Two strictly correlated electrons in a row of two model atoms

On a continuous line, the density ρ is a sum of normalized peaks, with weights 1 for exp(−1.5|x|) and 1 for exp(−2|x − 6|). Pairs at distance d repel with w = exp(−d/4). V is the least mean repulsion of any plan, a joint distribution of the two positions with density ρ.

Bounds on the repulsion are rounded outwards (lower ones down, upper ones up). Gaps come from the printed numbers.

Let N(x) be the mean number to the left of x. For falling, convex w, Seidl's plan is optimal (Colombo, De Pascale and Di Marino): draw t uniformly from (0, 1), and put the electrons where N(x) = t and t + 1. It keeps the count in every interval as steady as whole numbers allow. Here the electrons' territories meet at x = 3.43.

To bound its energy, cut t into K equal slices. Since w is convex, a pair's mean repulsion in a slice is at least w at its mean distance (Jensen), and at most the chord of w there, drawn across all distances that the positions' ranges allow (w at the least, if they are unbounded). For K = 5, with the chords from unrounded positions:
t | ranges of the positions | mean positions | repulsion ≥ | ≤
0 to 0.2 | −∞ to −0.61, 3.43 to 5.54 | −1.278, 5.058 | 0.205 | 0.365
0.2 to 0.4 | −0.61 to −0.15, 5.54 to 5.89 | −0.35, 5.74 | 0.218 | 0.220
0.4 to 0.6 | −0.15 to 0.15, 5.89 to 6.11 | 0.00, 6.00 | 0.223 | 0.224
0.6 to 0.8 | 0.15 to 0.61, 6.11 to 6.46 | 0.353, 6.265 | 0.228 | 0.230
0.8 to 1 | 0.61 to 3.43, 6.46 to ∞ | 1.26, 6.96 | 0.240 | 0.469

Averaging over the slices, with the last upper bound standing for V in gap/V:
K | V ≥ | V ≤ | gap/V | time
1 | 0.222 | 1.000 | 348% | <0.01 s
2 | 0.222 | 0.476 | 114% | <0.01 s
5 | 0.2228 | 0.3016 | 35% | 0.01 s
20 | 0.2231 | 0.2354 | 5.5% | 0.04 s
100 | 0.22313 | 0.22439 | 0.56% | 0.2 s
500 | 0.223148 | 0.223287 | 0.062% | 0.9 s

The dual certificate is the Kantorovich potential u, whose slope at x is the leftward force from the other electron when one is at x. With u(−∞) = 0, uncertified and from unrounded positions:
x | ρ | N(x) | the other | u′ | u
−2 | 0.037 | 0.025 | 4.5 | 0.049 | 0.244
−1 | 0.17 | 0.112 | 5.3 | 0.052 | 0.295
0 | 0.75 | 0.500 | 6.0 | 0.056 | 0.349
1 | 0.17 | 0.888 | 6.8 | 0.059 | 0.407
2 | 0.038 | 0.975 | 7.5 | 0.063 | 0.468
3 | 0.011 | 0.996 | 8.4 | 0.065 | 0.533
4 | 0.020 | 1.008 | −2.8 | −0.046 | 0.535
5 | 0.14 | 1.067 | −1.3 | −0.051 | 0.486
6 | 1.0 | 1.500 | 0.0 | −0.056 | 0.433
7 | 0.14 | 1.932 | 1.3 | −0.061 | 0.375

Moving the peaks, with their shapes fixed (K = 200):
centres | V ≥ | V ≤
0, 3 | 0.46326 | 0.46378
0, 4.5 | 0.32329 | 0.32376
0, 9 | 0.10556 | 0.10623
0, 12 | 0.04987 | 0.05057